IMS localization for one electron and a row of nuclei

(a) One electron has H = −∇² − Σ2Zᵢ/rᵢ in Rydberg units, with fixed charges Z = (2, 3, 1) on a line at x = (0, 8, 12). Enclose its lowest energy E₀, without the nuclei's repulsion.
(b) As in (a), with x = (0, 12, 18).
(c) As in (a), with x = (0, 20, 30).

Bounds are rounded outwards (lower ones down, upper ones up), and each ramp's cost is rounded up. Percentage gaps come from the rounded numbers as printed.

(a) Sharing the kinetic energy in proportion to the charges gives the united atom's energy. The united atom gives E₀ ≥ −(2 + 3 + 1)² = −36. To use the distances, write H = ΣJHJ − Σ|∇J|² for cut-offs J on overlapping slabs, with ΣJ² = 1. A cosine ramp of width w costs π²/(4w²) < 5/(2w²), and a slab pays for its narrower ramp. With the kinetic energy a slab's own nucleus gives at least −Z², and each other one at least −2Z over its distance from the slab.

With the ramps on [11/2, 7] and [9, 21/2], the slabs give
  around x = 0: −4 − 6 − 2/5 − 10/9 = −518/45 > −11.52
  around x = 8: −9 − 8/11 − 4/3 − 10/9 = −1205/99 > −12.18
  around x = 12: −1 − 4/9 − 6 − 10/9 = −77/9 > −8.56
and E₀ is at least the least of these.

The 1s state of charge Z has ⟨1/r⟩ = 1/R − (1/R + Z)e^(−2ZR) about a point at distance R. The 1s state at x = 8 gives E₀ ≤ −9 − 1/2 + 25e^(−48)/2 − 1/2 + 13e^(−24)/2 < −9.99.

So −12.18 ≤ E₀ ≤ −9.99, a gap of 22% of the upper bound's size.

(b) The united atom gives E₀ ≥ −(2 + 3 + 1)² = −36.

With the ramps on [8, 11] and [13, 16], the slabs give
  around x = 0: −4 − 6 − 2/7 − 5/18 = −1331/126 > −10.57
  around x = 12: −9 − 1/2 − 1 − 5/18 = −97/9 > −10.78
  around x = 18: −1 − 4/13 − 6 − 5/18 = −1775/234 > −7.59
and E₀ is at least the least of these.

The 1s state at x = 12 gives E₀ ≤ −9 − 1/3 + 37e^(−72)/3 − 1/3 + 19e^(−36)/3 < −9.66.

So −10.78 ≤ E₀ ≤ −9.66, a gap of 12% of the upper bound's size.

(c) The united atom gives E₀ ≥ −(2 + 3 + 1)² = −36.

With the ramps on [14, 18] and [21, 25], the slabs give
  around x = 0: −4 − 3 − 1/6 − 5/32 = −703/96 > −7.33
  around x = 20: −9 − 2/7 − 2/5 − 5/32 = −11023/1120 > −9.85
  around x = 30: −1 − 4/21 − 6 − 5/32 = −4937/672 > −7.35
and E₀ is at least the least of these.

The 1s state at x = 20 gives E₀ ≤ −9 − 1/5 + 61e^(−120)/5 − 1/5 + 31e^(−60)/5 < −9.39.

So −9.85 ≤ E₀ ≤ −9.39, a gap of 4.9% of the upper bound's size.